Ising trigonal bipyramid of five spins with a mode that stretches two bonds

With Pauli matrices X, Y, Z, and no cut-off on the quanta, whose energy is the unit,
H = h + a†a + gV(a + a†), g = 1,
h = X₁ + X₂ + X₃ + X₄ + X₅ − 0.5(Z₁Z₂ + Z₁Z₃ + Z₁Z₄ + Z₁Z₅ + Z₂Z₃ + Z₂Z₄ + Z₂Z₅ + Z₃Z₄ + Z₃Z₅),
V = Z₁Z₅ + Z₂Z₄.
Enclose the lowest energy E.

Bounds are rounded outwards (lower ones down, upper ones up). Gaps come from the printed numbers.

h has the lowest level −6.100. With |A|² = A†A, dropping |a + gV|² leaves h − V² ≥ −9.392, where
V² = 2 + 2Z₁Z₂Z₄Z₅.
The bound ignores the commutators
C = [h, V] = −2i(Y₁Z₅ + Z₁Y₅ + Y₂Z₄ + Z₂Y₄),
D = [V, C] = −4(X₁ + X₂ + X₄ + X₅),
C†C = 16 + 8(X₁X₅ + X₂X₄) + 8(Y₁Y₂Z₄Z₅ + Y₁Z₂Y₄Z₅ + Z₁Y₂Z₄Y₅ + Z₁Z₂Y₄Y₅).

Eigenstates have ⟨[H, Va]⟩ = ⟨(C − V)a − gV²⟩ = 0. Adding cg times this and its adjoint turns the square into |a + g(1 − c)V − gcC|², and leaves h − g²[(1 + c²)V² − c(1 − c)D + c²C†C]. Its lowest level, a lower bound on E for any c, is at least −9.248 at c = 0.03, −9.193 at 0.05, −9.191 at 0.1, −9.391 at 0.15 and −9.857 at 0.2 (near the best of eleven values tried, 20 ms in all). For c = 0.1 the operator is
h − 1.01V² + 0.09D − 0.01C†C = −2.18 + 0.64(X₁ + X₂ + X₄ + X₅) + X₃ − 0.5(Z₁Z₂ + Z₁Z₃ + Z₁Z₄ + Z₁Z₅ + Z₂Z₃ + Z₂Z₄ + Z₂Z₅ + Z₃Z₄ + Z₃Z₅) − 0.08(X₁X₅ + X₂X₄) − 0.08(Y₁Y₂Z₄Z₅ + Y₁Z₂Y₄Z₅ + Z₁Y₂Z₄Y₅ + Z₁Z₂Y₄Y₅) − 2.02Z₁Z₂Z₄Z₅.

The adiabatic bound works with the coordinate q = (a + a†)/2 instead. The zero-point energy of an oscillator of frequency κ gives a†a ≥ (1 − κ²)q² − (1 − κ)/2, and what is left can be minimized at each q. The lowest level of h + 2qV is concave in q, so it lies above its chords, and its slope is at most 4 in size. At q = −2.4, −2, …, 2.4 it is at least −14.66, −13.108, −11.573, −10.064, −8.603, −7.238, −6.101, −5.518, −5.788, −6.682, −7.891, −9.255, −10.703. With κ = 0.05 the worst piece is −5.433 + 3.8375q + 0.9975q² − 0.475, at q ≈ −1.924, so E ≥ −9.599. A finer and wider grid gives −9.597 at κ = 0.05, and a coherent state at q = −1.9 gives E ≤ −9.111.

Ritz gives −7.153 with 1 quantum, −7.844 with 2, −8.615 with 4, −9.081 with 8 and −9.1266124 with 16. From below, E ≥ x if every 32×32 pivot Fₙ = h + n − x − (n + 1)g²VFₙ₊₁⁻¹V is positive, where a completed square shows Fₙ ≥ n/2 for large n. With that and Ritz at 34 quanta, E is in [−9.1266183, −9.1266182] (0.1 s). Relative to the shift from h's level (≈ 3.03) the gaps are 8.8% (square), 2.1% (commutator) and 16% (adiabatic).

uncertified means | h | V² | D | C†C
lowest level at c = 0 | −5.77 | 3.62 | 6.06 | 16.98
at c = 0.1 | −5.41 | 3.85 | 3.26 | 18.60
Ritz state, with ⟨a†a⟩ ≈ 3.7 | −5.42 | 3.84 | 3.35 | 18.43

As g varies, with the lower bounds on the left:
g | square | commutator (c) | adiabatic (κ) | E | coherent state
0.25 | −6.278 | −6.231 (0.15) | −6.453 (0.65) | [−6.213, −6.212] | −6.195
0.5 | −6.840 | −6.690 (0.15) | −7.014 (0.3) | [−6.636, −6.635] | −6.597
0.75 | −7.856 | −7.631 (0.1) | −8.018 (0.15) | [−7.576, −7.575] | −7.548
1 | −9.392 | −9.191 (0.1) | −9.597 (0.05) | [−9.127, −9.126] | −9.111
1.5 | −14.107 | −13.963 (0.05) | −14.427 (0.05) | [−13.934, −13.933] | −13.928
2 | −20.963 | −20.870 (0.02) | −21.352 (0) | [−20.853, −20.852] | −20.851